Raising a lower bound a few operators at a time: 6 electrons in 6 orbitals of carbodiimide with its C–N3–H5 angle at 75°

Carbodiimide (CH₂N₂, SMILES N=C=N, with its heavy atoms numbered from the left), with its C–N3–H5 angle set to 75°. Bond lengths in Å: N1–C, C–N3 1.20. We keep 6 electrons in 6 localized RHF/6-31G* orbitals, and freeze the other 16. Filled in the mean field: 1 = σ(C–N3), 2 = π(C–N3), 3 = π(N1–C). Empty: 4 = π*(N1–C–N3), 5 = π*′(N1–C–N3), 6 = σ*(C–N3).

Let a_p and b_p remove an up and a down electron from orbital p, and E_pq = a_p†a_q + b_p†b_q. Then H = Σ h_pq E_pq + ½ Σ (pq|rs) (E_pq E_rs − δ_qr E_ps) is defined by these rounded integrals, with h_pq = h_qp and (pq|rs) = (qp|rs) = (rs|pq). Any others are set to zero. That can drop small repulsion integrals, apart from their mean field, which we add to h. With that and the rounding, this H is only a model of the active space. Energies are in millihartree.
h11 = −3814, h22 = −2776, h33 = −2312, h44 = −2318, h55 = −2316, h66 = −2200, h13 = 32, h15 = −25, h16 = 38, h23 = −13, h24 = −18, h25 = 30, h34 = 216, h35 = 192, h45 = 46, h46 = −25, h56 = 39
(11|11) = 850, (11|22) = 599, (11|33) = 338, (11|44) = 513, (11|55) = 527, (11|66) = 759, (22|22) = 551, (22|33) = 295, (22|44) = 435, (22|55) = 457, (22|66) = 580, (33|33) = 555, (33|44) = 442, (33|55) = 430, (33|66) = 343, (44|44) = 517, (44|55) = 480, (44|66) = 516, (55|55) = 522, (55|66) = 528, (66|66) = 742
(12|12) = 78, (14|14) = 26, (15|15) = 29, (16|16) = 158, (24|24) = 49, (25|25) = 85, (26|26) = 35, (34|34) = 72, (35|35) = 58, (45|45) = 27, (46|46) = 41, (56|56) = 42
(11|16) = −38, (11|24) = −12, (11|25) = 17, (11|34) = −81, (11|35) = −72, (11|45) = −23, (11|46) = −10, (11|56) = 16, (22|16) = −53, (22|24) = −38, (22|25) = 52, (22|34) = −56, (22|35) = −51, (22|45) = −39, (33|15) = 12, (33|16) = 53, (33|24) = 40, (33|25) = −58, (33|34) = 58, (33|35) = 52, (33|45) = 40, (44|16) = 42, (44|24) = 30, (44|25) = −31, (44|34) = −32, (44|35) = −19, (55|12) = −11, (55|16) = 33, (55|24) = 15, (55|25) = −31, (55|34) = −27, (55|35) = −30, (66|16) = −44, (66|24) = −18, (66|25) = 24, (66|34) = −79, (66|35) = −70, (66|45) = −25
(12|46) = 30, (12|56) = −41, (14|26) = 16, (14|46) = 19, (15|16) = 15, (15|25) = −12, (15|26) = −21, (15|56) = 17, (16|24) = 63, (16|25) = −86, (16|26) = 14, (16|34) = −13, (16|35) = −11, (16|45) = 19, (24|25) = −55, (25|45) = −15, (34|35) = 55, (34|45) = 11, (36|46) = −12, (36|56) = −11

E₀ is the lowest energy of this finite-basis H for 6 electrons with total spin 0. ⟨H⟩ is linear in the moments γ_pq = ⟨E_pq⟩ and Γ(pq|rs) = ⟨E_pq E_rs⟩ − δ_qr γ_ps, the spin-free one- and two-electron reduced density matrices (RDMs). As H is real, we can take the state to be real, with γ_pq = γ_qp and Γ(pq|rs) = Γ(rs|pq) = Γ(qp|sr). Minimizing ⟨H⟩ over all values of the moments that meet a chosen set of necessary conditions is a semidefinite program, and gives a lower bound (the variational 2-RDM method, or bootstrap).

Our operators are the excitations E_pq, the triplet excitations M_pq = √6 b_p†a_q, the singlet pairs S_pq = b_q a_p + b_p a_q, the triplet pairs T_pq = √6 a_q a_p, the hole pairs S† and T†, and c_p = √2 a_p and c†. The square roots only clear fractions. Averaging a state over all directions of its spin leaves γ and Γ unchanged, so we always do so, for trial states too. Then γ and Γ determine the averages of our operators' products. Normal ordering gives
⟨E_pq†E_rs⟩ = δ_pr γ_qs + Γ(qp|rs)
⟨M_pq†M_rs⟩ = 3δ_pr γ_qs − Γ(qp|rs) − 2Γ(qs|rp)
⟨S_pq†S_rs⟩ = Γ(pr|qs) + Γ(ps|qr)
⟨T_pq†T_rs⟩ = Γ(pr|qs) − Γ(ps|qr)
For holes, add 2δ_pq w_rs + 2δ_rs w_pq − δ_ps w_rq − δ_rq w_ps to each Γ(pq|rs), where w = δ − γ.

The N-representability conditions that we impose are:
- Sum rules, two for the number of electrons and one for the total spin: Σ γ_pp = 6, Σ_r Γ(pq|rr) = 5γ_pq and Σ_r Γ(pr|rq) = −γ_pq.
- Box bounds: 0 ≤ γ_pp ≤ 2, 0 ≤ Γ(pp|qq) ≤ 4, and any other γ is within ±1 and Γ within ±2.
- ⟨A†A⟩ ≥ 0 for each single operator A above.
- The square O†O has ⟨O†O⟩ ≥ 0 for every real combination O of the operators in a chosen basis, so that their moment matrix ⟨A†B⟩ is positive semidefinite. It has a block for each type of operator, and the constant 1 counts as type E. Complete blocks give the P (S, T), Q (S†, T†) and G (E, M) conditions.

This H is small enough to diagonalize, so we do that first. To make a trial state, we take the main kets of the exact lowest state, and optimize and round their amplitudes. This trial state, which we don't normalize, gives an upper bound. In its kets, pq creates the singlet pair a_p†b_q† + a_q†b_p†, and pp creates a_p†b_p†.
ψ = 200|11 22 33⟩ − 14|11 22 44⟩ − 14|11 33 55⟩ − 11|11 22 45⟩ − 10|11 22 55⟩ + 10|11 33 45⟩ − 9|22 33 66⟩ − 8|11 33 44⟩ + 4|16 25 33⟩ − 3|11 22 34⟩ + 3|11 24 33⟩ − 3|11 25 33⟩ − 3|11 33 66⟩ + 3|11 44 55⟩ − 3|12 33 56⟩ − 3|16 24 33⟩ − 2|11 22 35⟩ + 2|12 33 46⟩ − 2|22 33 44⟩ − 2|22 33 55⟩ − |12 33 55⟩ + |12 33 66⟩ + |16 22 34⟩ + |16 22 35⟩ − |16 25 44⟩ − |22 33 56⟩ − |33 45 66⟩ + |33 55 66⟩
Its energy is U ≈ −11127.075, and its correlation energy, counted from its first ket, is 51. The orbitals hold 1.99, 1.97, 1.97, 0.03, 0.03 and 0.01 electrons. By the gap we mean U minus the lower bound, and by a gain or loss a rise or fall of the lower bound. We also solve with complete blocks beforehand, and use that bound and E₀ to judge our progress and decide when to stop.

We start with the operators that come nearest to annihilating ψ, those whose ⟨A†A⟩ in ψ is under 0.1 times its average over all states with this number and spin:
Block E: all but the constant, E11, E22, E33, E41, E42, E43, E51, E52, E53, E61, E62 and E63
Block M: all but M41, M42, M43, M51, M52, M53, M61, M62 and M63
Block S: all but S11, S12, S13, S22, S23 and S33
Block S†: all but S44†, S45†, S46†, S55†, S56† and S66†
Block T: all but T12, T13 and T23
Block T†: all but T45†, T46† and T56†
Block c: c4, c5, c6
Block c†: c1†, c2†, c3†
The bound is then −13550.

At each step we look for single operators or small groups that would rule out the current minimizer, and shortlist them, mainly by cheap estimates that use ψ. We try each candidate by solving again, and keep the one that raises the bound most per operator. Those that we show or work through are picked afterwards: the winner, and a sample that favours large gains and violations. Choices are made before rounding, and ties or very near ties are broken arbitrarily. Gains, losses and computed bounds follow from the rounded gaps, so a very small gain or loss shows as zero. Moments, matrix entries, weights and other diagnostics are each rounded from unrounded values, so they can disagree in the last digits, or show as zero when small. Numbers are computed in floating point unless they are called proved. Proved bounds are rounded outwards, and the windows between them come from the printed numbers, as do percentages. By the minimizer we mean the optimal moments, taken near their analytic centre if they aren't unique.

The dual solution is a certificate: it writes ⟨H⟩ as the bound plus nonnegative terms, such as weighted squares. A term's slack is its value in ψ, so the slacks add up to the gap and show where the bound, or ψ, falls short. In a tight certificate, an operator's square can therefore have a large weight only if the operator nearly annihilates ψ. A certificate's split into squares isn't unique, so squares that we quote in different places can come from different splits.

Step 1. The gap is 2423. We try 29 candidates, and show 12.
Slack in each block or other part of the certificate, leaving out any that rounds to zero: box bounds 2377, single operators 12, E 8, M 7, S 4, S† 7, T 3, T† 5.
(a) The minimizer has Γ(15|16) = −2 (−0.01 in ψ; coefficient 30 in ⟨H⟩, counting every term with this moment) and Γ(16|16) = −2 (−0.09 in ψ; coefficient 158 in ⟨H⟩). For A = M15, B = M16 and C = M61,
⟨A†A⟩ = 3γ55 − 2Γ(11|55) − Γ(15|51) = 0
⟨A†B⟩ = 3γ56 − 2Γ(11|56) − Γ(15|61) = 0, ⟨B†B⟩ = 3γ66 − 2Γ(11|66) − Γ(16|61) = 0
⟨A†C⟩ = −3Γ(15|16) = 6, ⟨B†C⟩ = −3Γ(16|16) = 6, ⟨C†C⟩ = 3γ11 − 2Γ(11|66) − Γ(16|61) = 6
So O = A + B − C has ⟨O†O⟩ = −18, against 5.4 in ψ.
Adding M61 would constrain Γ(16|25), Γ(16|16), Γ(16|24), Γ(15|26) and 5 more, whose box-bound terms have slack 325 + 302 + 242 + 84 + 275 = 1228. It gains 637.
(b) The minimizer has Γ(15|25) = 2 (0.01 in ψ; coefficient −24 in ⟨H⟩), γ22 = 2, γ55 = 0, Γ(15|51) = 0 and Γ(25|52) = 0. For O = E15 − 0.6 E52,
⟨O†O⟩ = [γ55 + Γ(15|51)] + 0.36[γ22 + Γ(25|52)] − 1.2Γ(15|25) = 0.00 + 0.72 − 2.40 = −1.68, against 0.70 in ψ.
Adding E52 would constrain Γ(16|25), Γ(24|25), Γ(25|25) and Γ(15|25), whose box-bound terms have slack 325 + 209 + 158 + 48 = 740. It gains 742.
(c) The minimizer has Γ(14|26) = −2 (0.01 in ψ; coefficient 32 in ⟨H⟩), Γ(16|24) = −2 (−0.08 in ψ; coefficient 126 in ⟨H⟩), Γ(11|22) = 4, Γ(12|21) = −2, Γ(44|66) = 0, Γ(45|65) = 0, Γ(46|64) = 0 and Γ(55|55) = 0. For O = S12 + 0.8 S46 − 0.8 S55,
⟨O†O⟩ = [Γ(11|22) + Γ(12|21)] + 0.64[Γ(44|66) + Γ(46|64)] + 1.28Γ(55|55) + 1.6[Γ(14|26) + Γ(16|24)] − 3.2Γ(15|25) − 2.56Γ(45|65) = 2.00 + 0.00 + 0.00 − 6.40 − 6.40 + 0.00 = −10.80, against 1.8 in ψ.
Adding S12 would constrain Γ(16|25), Γ(16|24), Γ(15|26), Γ(14|26) and 2 more, whose box-bound terms have slack 325 + 242 + 84 + 64 + 103 = 818. It gains 399.
Gains from other candidates: E61 → 1035; M51 → 499; M53 → 327; S22 → 537; S45† → 432; S55† → 386; S56† → 233; S66† → 429; T12 and T23 → 6.
We keep E61, which moves an electron from σ(C–N3) to σ*(C–N3).

Step 2. The gap is 1388. We try 26 candidates.
The off-diagonal moments that lower the minimizer's energy most, relative to ψ, are Γ(11|35) = 1.97 (−0.03 in ψ; coefficient −144 in ⟨H⟩), Γ(24|25) = 2 (0.10 in ψ; coefficient −110 in ⟨H⟩), Γ(34|35) = −2 (−0.11 in ψ; coefficient 110 in ⟨H⟩) and Γ(22|35) = 2 (−0.03 in ψ; coefficient −102 in ⟨H⟩).
As a check, we then solve for each operator not yet in block E, with these gains: the constant → 4; E11 → 4; E22 → 4; E33 → 4; E41 → 112; E42 → 312; E43 → 322; E51 → 188; E52 → 440; E53 → 296; E62 → 214; E63 → 3.
And for each not yet in block M: M41 → 124; M42 → 351; M43 → 332; M51 → 211; M52 → 487; M53 → 307; M61 → 152; M62 → 255; M63 → 3.
And for each not yet in block S: S11 → 105; S12 → 224; S13 → 3; S22 → 513; S23 → 3; S33 → 451.
And for each not yet in block S†: S44† → 273; S45† → 411; S46† → 73; S55† → 368; S56† → 104; S66† → 70.
And for each not yet in block T: T12 → 86; T13 → 4; T23 → 4.
And for each not yet in block T†: T45† → 4; T46† → 40; T56† → 50.
And for each not yet in block c: c1 → 0; c2 → 0; c3 → 3.
And for each not yet in block c†: c4† → 0; c5† → 3; c6† → 0.
The best of these is also the best of our candidates. We keep S22, which takes a singlet pair from π(C–N3).

Step 3. The gap is 875. We try 26 candidates, and show 8.
Slack by part: box bounds 762, E 76, M 11, S 19, S† 5, T 1, T† 1.
Terms with most slack, taking at most one from each block: 110(2 + Γ(34|35)) has 208; 72(2 + Γ(34|34)) has 134; 58(2 + Γ(35|35)) has 110.
(a) The minimizer has Γ(14|26) = −2 (0.01 in ψ; coefficient 32 in ⟨H⟩), γ22 = 1.78, γ66 = 0.01, Γ(11|66) = 0.01, Γ(16|24) = −0.45, Γ(16|61) = 0.00, Γ(22|44) = 0.08 and Γ(24|42) = 0.01. For O = M16 − 0.6 M42,
⟨O†O⟩ = [3γ66 − 2Γ(11|66) − Γ(16|61)] + 0.36[3γ22 − 2Γ(22|44) − Γ(24|42)] + 1.2[2Γ(14|26) + Γ(16|24)] = 0.01 + 1.86 − 5.34 = −3.47, against 2.1 in ψ.
Adding M42 would constrain Γ(14|26), whose box-bound term has slack 64. It gains 66.
(b) The minimizer has Γ(35|35) = −2 (−0.10 in ψ; coefficient 58 in ⟨H⟩), Γ(34|35) = −2 (−0.11 in ψ; coefficient 110 in ⟨H⟩), Γ(33|33) = 1.91, Γ(44|55) = 0.07, Γ(45|54) = 0.02, Γ(45|55) = −0.05 and Γ(55|55) = 0.08. For O = S33 + S45 + S55,
⟨O†O⟩ = 2Γ(33|33) + [Γ(44|55) + Γ(45|54)] + 2Γ(55|55) + 4Γ(34|35) + 4Γ(35|35) + 4Γ(45|55) = 3.82 + 0.09 + 0.16 − 8.00 − 8.00 − 0.20 = −12.13, against 3.2 in ψ.
Adding S33 would constrain Γ(34|35), Γ(34|34) and Γ(35|35), whose box-bound terms have slack 208 + 134 + 110 = 452. It gains 443.
Gains from other candidates: M43 → 323; M51 → 212; M53 → 298; M61 → 128; M62 → 186; S45† → 206.
We keep S33, which takes a singlet pair from π(N1–C).

Step 4. The gap is 432. We try 25 candidates, and show 9.
Slack by part: box bounds 305, E 81, M 10, S 31, S† 3, T 1, T† 1.
(a) The minimizer has Γ(15|25) = 2 (0.01 in ψ; coefficient −24 in ⟨H⟩), γ22 = 1.74, γ55 = 0.20, Γ(11|55) = 0.38, Γ(15|51) = −0.19, Γ(22|55) = 0.08 and Γ(25|52) = 0.02. For O = M15 + 0.7 M52,
⟨O†O⟩ = [3γ55 − 2Γ(11|55) − Γ(15|51)] + 0.49[3γ22 − 2Γ(22|55) − Γ(25|52)] − 4.2Γ(15|25) = 0.03 + 2.47 − 8.40 = −5.90, against 2.8 in ψ.
Adding M52 would constrain Γ(15|26) and Γ(15|25), whose box-bound terms have slack 84 + 48 = 132. It gains 138.
(b) The minimizer has Γ(15|15) = −2 (−0.02 in ψ; coefficient 29 in ⟨H⟩), γ11 = 1.99, Γ(11|11) = 1.98 and Γ(55|55) = 0.12. For O = S11† + 0.7 S55†,
⟨O†O⟩ = [4 − 4γ11 + 2Γ(11|11)] + 0.49[4 − 4γ55 + 2Γ(55|55)] + 2.8Γ(15|15) = 0.00 + 1.69 − 5.60 = −3.91, against 1.9 in ψ.
Adding S55† would constrain Γ(15|15) and Γ(15|25), whose box-bound terms have slack 57 + 48 = 105. It gains 108.
(c) The minimizer has Γ(11|22) = 3.48 and Γ(12|21) = −1.74. For O = S55 − 0.8 S12,
⟨O†O⟩ = 2Γ(55|55) + 0.64[Γ(11|22) + Γ(12|21)] − 3.2Γ(15|25) = 0.24 + 1.11 − 6.40 = −5.05, against 1.3 in ψ.
Adding S12 would constrain Γ(15|26), Γ(14|26) and Γ(15|25), whose box-bound terms have slack 84 + 64 + 48 = 196. It gains 227.
Gains from other candidates: E42 → 27; E51 → 183; M51 → 208; S46† → 73; T12 → 78; T46† and T56† → 86.
We keep S12, which takes a singlet pair from σ(C–N3) and π(C–N3). The new certificate has S12 in the square of S56 − 0.76 S46 − 0.31 S66 − 0.16 S12 + …, with weight 131, and its cross terms with S12 supply all of the coefficient −42 of Γ(15|26) in ⟨H⟩.

Step 5. The gap is 205.2. We try 26 candidates, and show 8.
Slack by part: box bounds 109, E 55, M 11, S 26, S† 3, T† 1.
Terms with most slack: 29(2 + Γ(15|15)) has 57; 26(2 + Γ(14|14)) has 51.
(a) The minimizer has Γ(15|15) = −2 (−0.02 in ψ; coefficient 29 in ⟨H⟩), γ11 = 1.98, γ55 = 0.16 and Γ(15|51) = −0.15. For O = E15 + 0.6 E51,
⟨O†O⟩ = [γ55 + Γ(15|51)] + 0.36[γ11 + Γ(15|51)] + 1.2Γ(15|15) = 0.01 + 0.66 − 2.40 = −1.73, against 0.68 in ψ.
Adding E51 would constrain Γ(15|15), whose box-bound term has slack 57. It gains 59.6.
(b) The minimizer has Γ(11|22) = 3.61 (3.93 in ψ) and Γ(12|21) = −1.80 (−1.96 in ψ; coefficient 78 in ⟨H⟩). For A = T12† and B = T46†,
⟨A†A⟩ = 6 − 3γ11 − 3γ22 + Γ(11|22) − Γ(12|21) = 0.019
⟨A†B⟩ = Γ(14|26) − Γ(16|24) = 0.66, ⟨B†B⟩ = 6 − 3γ44 − 3γ66 + Γ(44|66) − Γ(46|64) = 5.55
So O = A − 0.1B has ⟨O†O⟩ = −0.058, against 0.045 in ψ.
Adding T46† gains 3.2.
Gains from other candidates: E52 → 32.9; M51 → 60.5; S11 → 109.0; S44† and S55† → 116.3; S55† → 60.5; T56† → 8.0.
We keep S11, which takes a singlet pair from σ(C–N3). The new certificate has S11 in the square of S55 + 0.99 S66 + 0.9 S44 + 0.15 S11 + …, with weight 48, and its cross terms with S11 supply all of the coefficient 29 of Γ(15|15) in ⟨H⟩.

Step 6. The gap is 96.2. We try 29 candidates, and show 7.
Terms with most slack: the square of E25 − 0.99 E16 − 0.72 E24 − 0.52 E61 + … with weight 124 has 49; the square of S45 − 0.97 S55 − 0.61 S44 − 0.42 S22 + … with weight 55 has 18.
(a) The minimizer has Γ(16|25) = 0.53 (0.11 in ψ; coefficient −172 in ⟨H⟩), γ22 = 1.80, γ66 = 0.02, Γ(16|61) = 0.00 and Γ(25|52) = 0.00. For O = E16 − 0.3 E52,
⟨O†O⟩ = [γ66 + Γ(16|61)] + 0.09[γ22 + Γ(25|52)] − 0.6Γ(16|25) = 0.020 + 0.162 − 0.318 = −0.136, against 0.13 in ψ.
Adding E52 gains 34.5.
(b) The minimizer has Γ(15|26) = −0.40 (−0.01 in ψ; coefficient −42 in ⟨H⟩), Γ(11|22) = 3.60, Γ(12|21) = −1.79, Γ(55|66) = 0.02 and Γ(56|65) = 0.00. For O = T56 + 0.2 T12,
⟨O†O⟩ = [Γ(55|66) − Γ(56|65)] + 0.04[Γ(11|22) − Γ(12|21)] + 0.4[Γ(15|26) − Γ(16|25)] = 0.020 + 0.216 − 0.372 = −0.136, against 0.19 in ψ.
Adding T12 gains 14.0.
Gains from other candidates: the constant → 0.7; M41 → 1.7; M42 and M52 → 5.7; M52 → 1.2; S45† → 5.5.
We keep E52, which moves an electron from π(C–N3) to π*′(N1–C–N3). The new certificate has E52 in the square of E16 + 0.63 E24 − 0.57 E25 − 0.19 E52 + …, with weight 206, and its cross terms with E52 supply −79 of the coefficient −172 of Γ(16|25) in ⟨H⟩.

Step 7. The gap is 61.7. We try 29 candidates, and show 10.
Slack by part: E 30, M 10, S 16, S† 4, T 1, T† 1.
Terms with most slack: the square of E16 + 0.82 E24 − 0.4 E25 + 0.36 E61 + … with weight 159 has 25; the square of S44 + 0.8 S55 + 0.43 S45 + 0.27 S66 + … with weight 69 has 9.
(a) The minimizer has Γ(16|24) = −0.50 (−0.08 in ψ; coefficient 126 in ⟨H⟩), Γ(14|26) = 0.41 (0.01 in ψ; coefficient 32 in ⟨H⟩), Γ(11|22) = 3.71, Γ(12|21) = −1.85, Γ(44|66) = 0.02 and Γ(46|64) = −0.01. For O = T46 − 0.2 T12,
⟨O†O⟩ = [Γ(44|66) − Γ(46|64)] + 0.04[Γ(11|22) − Γ(12|21)] − 0.4[Γ(14|26) − Γ(16|24)] = 0.030 + 0.222 − 0.364 = −0.112, against 0.20 in ψ.
Adding T12 gains 4.9.
(b) The minimizer has γ22 = 1.87, γ66 = 0.02, Γ(16|61) = 0.00 and Γ(24|42) = 0.02. For O = E16 + 0.3 E42,
⟨O†O⟩ = [γ66 + Γ(16|61)] + 0.09[γ22 + Γ(24|42)] + 0.6Γ(16|24) = 0.020 + 0.170 − 0.300 = −0.110, against 0.14 in ψ.
Adding E42 gains 24.6.
Gains from other candidates: the constant → 0.6; E11 → 0.7; M41 → 1.6; M51 → 0.6; M61 → 0.3; M62 → 3.1; S55† → 2.3; T46† → 7.2.
We keep E42, which moves an electron from π(C–N3) to π*(N1–C–N3).

Step 8. The gap is 37.1. We try 27 candidates, and show 12.
Terms with most slack: the square of E16 − 0.48 E34 − 0.4 E35 − 0.29 E25 + … with weight 145 has 10; the square of S44 + 0.95 S55 + 0.94 S45 + 0.32 S66 + … with weight 61 has 6; the square of M13 + 0.29 M14 + 0.21 M15 − 0.19 M45 + … with weight 59 has 2.2.
(a) The minimizer has Γ(16|34) = 0.31 (0.02 in ψ; coefficient −26 in ⟨H⟩) and Γ(11|44) = 0.14 (0.05 in ψ). For A = M14, B = M15 and C = M63,
⟨A†A⟩ = 3γ44 − 2Γ(11|44) − Γ(14|41) = 0.02
⟨A†B⟩ = 3γ45 − 2Γ(11|45) − Γ(14|51) = −0.01, ⟨B†B⟩ = 3γ55 − 2Γ(11|55) − Γ(15|51) = 0.03
⟨A†C⟩ = −Γ(14|36) − 2Γ(16|34) = −0.62, ⟨B†C⟩ = −Γ(15|36) − 2Γ(16|35) = −0.44, ⟨C†C⟩ = 3γ33 − 2Γ(33|66) − Γ(36|63) = 5.70
So O = A + 0.7B + 0.2C has ⟨O†O⟩ = −0.12, against 0.22 in ψ.
Adding M63 gains 0.1. The new minimizer satisfies this square mainly by moving Γ(14|36) from 0 to −0.56.
(b) The minimizer has Γ(16|34) = 0.31 (0.02 in ψ; coefficient −26 in ⟨H⟩). For A = E16, B = E34, C = E43 and D = E61,
⟨A†A⟩ = γ66 + Γ(16|61) = 0.029
⟨A†B⟩ = Γ(16|43) = −0.017, ⟨B†B⟩ = γ44 + Γ(34|43) = 0.07
⟨A†C⟩ = Γ(16|34) = 0.31, ⟨B†C⟩ = Γ(34|34) = −0.22, ⟨C†C⟩ = γ33 + Γ(34|43) = 1.91
⟨A†D⟩ = Γ(16|16) = −0.16, ⟨B†D⟩ = Γ(16|34) = 0.31, ⟨C†D⟩ = Γ(16|43) = −0.02, ⟨D†D⟩ = γ11 + Γ(16|61) = 1.98
So O = A − 0.7B − 0.2C + 0.2D has ⟨O†O⟩ = −0.092, against 0.10 in ψ.
Adding E43 gains 5.9.
Gains from other candidates: the constant → 0.2; E22 → 0.3; E43 and E53 → 9.6; E53 → 3.4; M41 → 0.2; M52 → 0.6; M61 → 0.2; S55† → 2.9; T23 → 0.1; T45† → 0.1.
We keep E43, which moves an electron from π(N1–C) to π*(N1–C–N3). The new certificate has E43 in the square of E16 − 0.64 E35 − 0.27 E34 − 0.11 E43 + …, with weight 98, and its cross terms with E43 supply −21 of the coefficient −26 of Γ(16|34) in ⟨H⟩.

Step 9. The gap is 31.2. We try 29 candidates, and show 11.
Slack by part: E 8.8, M 8.5, S 8.6, S† 3.6, T 0.4, T† 1.3.
(a) The minimizer has Γ(25|25) = −0.20 (−0.14 in ψ; coefficient 85 in ⟨H⟩) and Γ(25|35) = 0.10 (0.00 in ψ; coefficient 0 in ⟨H⟩). For A = S45, B = S55, C = S22 and D = S23,
⟨A†A⟩ = Γ(44|55) + Γ(45|54) = 0.0411
⟨A†B⟩ = 2Γ(45|55) = 0.0011, ⟨B†B⟩ = 2Γ(55|55) = 0.109
⟨A†C⟩ = 2Γ(24|25) = 0.281, ⟨B†C⟩ = 2Γ(25|25) = −0.406, ⟨C†C⟩ = 2Γ(22|22) = 3.78
⟨A†D⟩ = Γ(24|35) + Γ(25|34) = −0.041, ⟨B†D⟩ = 2Γ(25|35) = 0.192, ⟨C†D⟩ = 2Γ(22|23) = 0.00, ⟨D†D⟩ = Γ(22|33) + Γ(23|32) = 1.96
So O = A − 0.7B − 0.15C + 0.1D has ⟨O†O⟩ = −0.0070, against 0.032 in ψ.
Adding S23 gains 0.3.
(b) The minimizer has Γ(16|33) = −0.087 (−0.01 in ψ; coefficient 106 in ⟨H⟩), Γ(33|33) = 1.883 (1.97 in ψ), Γ(22|22) = 1.888 (1.96 in ψ), γ22 = 1.932, γ33 = 1.930, γ66 = 0.025, Γ(16|22) = −0.019, Γ(16|61) = 0.006 and Γ(22|33) = 3.807. For O = E16 − 0.9 E22 + 0.9 E33,
⟨O†O⟩ = [γ66 + Γ(16|61)] + 0.81[γ22 + Γ(22|22)] + 0.81[γ33 + Γ(33|33)] − 1.8Γ(16|22) + 1.8Γ(16|33) − 1.62Γ(22|33) = 0.031 + 3.094 + 3.089 + 0.034 − 0.157 − 6.167 = −0.076, against 0.095 in ψ.
Adding E22 and E33 gains 10.3, and separately they gain 0.3 and 0.3.
Gains from other candidates: E11, E22 and E33 → 15.2; E22 → 0.3; E53 → 3.7; M42 → 0.1; M43 → 0.1; M52 → 0.7; S44† and S55† → 6.0; S55† → 2.5; S66† → 1.8.
We keep E22 and E33. To see why E22 and E33 go together, note that E22|11 22 33⟩ = E33|11 22 33⟩. So this ket of ψ is annihilated by E22 − E33. Its square averages to 0.10 in ψ, against 3.9 for E22 alone. The new certificate has E33 in the square of E16 − 0.98 E22 − 0.98 E25 + 0.95 E33 + …, with weight 49.

Step 10. The gap is 20.86. We try 31 candidates.
Slack by part: E 8.8, M 4.1, S 5.1, S† 1.9, T 0.3, T† 0.7.
Terms with most slack: the square of E16 − 0.78 E35 − 0.37 E34 + 0.32 E66 + … with weight 105 has 4.4; the square of S55 + 0.92 S44 + 0.73 S66 + 0.35 S45 + … with weight 71 has 2.8; the square of M13 + 0.26 M14 + 0.26 M15 − 0.1 M65 + … with weight 71 has 2.2.
Off the diagonal, the energy is lowered most by Γ(11|35) = 0.07 (−0.03 in ψ; coefficient −144 in ⟨H⟩), Γ(22|35) = 0.07 (−0.03 in ψ; coefficient −102 in ⟨H⟩) and Γ(16|16) = −0.14 (−0.09 in ψ; coefficient 158 in ⟨H⟩).
As a check, we then solve for each operator not yet in block E, with these gains: the constant → 4.84; E11 → 4.84; E41 → 0.13; E51 → 0.34; E53 → 4.01; E62 → 0.29; E63 → 0.03.
And for each not yet in block M: M41 → 0.15; M42 → 0.02; M43 → 0.02; M51 → 0.05; M52 → 0.09; M53 → 0.12; M61 → 0.06; M62 → 0.20; M63 → 0.00.
And for each not yet in block S: S13 → 0.00; S23 → 0.30.
And for each not yet in block S†: S44† → 0.86; S45† → 1.01; S46† → 0.12; S55† → 1.45; S56† → 0.40; S66† → 1.29.
And for each not yet in block T: T12 → 0.00; T13 → 0.00; T23 → 0.01.
And for each not yet in block T†: T45† → 0.03; T46† → 0.05; T56† → 0.05.
The best of these is also the best of our candidates. We keep the constant.

In tables, O combines the new operators, and perhaps some already in the basis, so that its square has a negative average at the minimizer.

Steps 11 to 16, showing only what we keep:
step | gap | add | O | ⟨O†O⟩ | in ψ | gain
11 | 16.02 | E53 | E16 − 0.9 E35 − 0.2 E53 + 0.1 E61 | −0.039 | 0.063 | 5.10
12 | 10.92 | S66† | S11† + 0.06 S66† | −0.014 | 0.0021 | 0.75
13 | 10.17 | S44†, S55† | S33† + 0.8 S22† + 0.1 S44† + 0.1 S55† | −0.062 | 0.0030 | 1.26
14 | 8.91 | S45† | S22† − S33† − 0.2 S45† | −0.071 | 0.0067 | 0.62
15 | 8.29 | E62 | E12 − 0.5 E65 + 0.4 E64 − 0.2 E14 − 0.03 E62 | −0.0012 | 0.0018 | 0.53
16 | 7.76 | M42, M51, M52, M61 | M16 − 0.5 M25 − 0.07 M61 + 0.06 M52 − 0.05 M42 − 0.03 M51 | −0.016 | 0.0076 | 2.13

With 21 operators added, the bound is −11132.71 and the gap is 5.63. We stop here, because little is left to gain in this way.

Gains from completing one block: E → 0.35; M → 0.25; S → 0.02; S† → 0.14; T → 0.01; T† → 0.00.
Completing every block, which gives all of P, Q and G, would leave a gap of 4.96. Adding the T1 and T2 conditions as well, ⟨O†O + OO†⟩ ≥ 0 for every cubic O, would leave 1.229.

A cheaper search takes the candidate with the highest score per operator at each step, without trying the others. Let −v be the lowest eigenvalue that the candidate's block would have at the minimizer, and s the average in ψ of that eigenvector's square. To offset the factors √6, we divide the violations in blocks M, T and T† by 3 before comparing them. From the same start, each score picks up to 13 operators, and stops sooner if it finds no candidate that fits. These are its picks, and the gap after each:
By the violation v: S12 → 2024; S22 → 1488; S11 → 1026; S33 → 570; E61 → 96.2; E52 → 61.7; E42 → 37.1; E43 → 31.2; S55† → 28.65; S44† → 25.24; S45† → 22.62; E53 → 19.33; S66† → 17.09.
By the relative violation v/(v + s): S12 → 2024; S45† → 1599; E61 → 754; S55† → 437; S44† → 158.6; S33 → 154.7; S11 → 153.2; S22 → 79.5; M62 → 67.4; E52 → 43.1; E42 → 25.93; S66† → 24.05; S56† → 23.27.
By their product v²/(v + s): S12 → 2024; S22 → 1488; S11 → 1026; S33 → 570; E61 → 96.2; E52 → 61.7; E42 → 37.1; S45† → 33.9; S44† and S55† → 26.98; E43 → 22.62; E53 → 19.33; S66† → 17.09.
The search above left 10.17 after 13 operators.

The sum-of-squares certificate for the conditions that we chose, rounded to rational numbers and verified in exact arithmetic, proves E₀ ≥ −11132.71. These are some of its main squares:
weight | operator | slack
695 | E16 − 0.18 E25 + 0.15 E33 − 0.31 + … | 0.7
332 | E33 + 0.72 E44 + 0.64 E55 − 2.73 + … | 1.3
123 | E25 − 0.7 E24 + 0.3 E22 − 0.54 + … | 0.4
115 | S45 + 0.47 S44 + 0.29 S55 − 0.16 S66 + … | 0.3
87 | M16 − 0.46 M25 + 0.33 M24 + 0.16 M15 + … | 0.3
60 | S33† + 0.22 S34† + 0.2 S35† + 0.11 S13† + … | 0.2
Since E16 puts an electron into the nearly full σ(C–N3), it nearly annihilates ψ, and its square averages to only 0.014 there.
Since E25 puts an electron into the nearly full π(C–N3), it nearly annihilates ψ, and its square averages to only 0.022 there.

With the trial state, we have proved −11132.71 ≤ E₀ ≤ −11127.07, a window of 5.64, or 11% of ψ's correlation energy. Our earlier diagonalization gave E₀ ≈ −11128.25, so the lower bound is off by 4.46 and the upper by 1.18.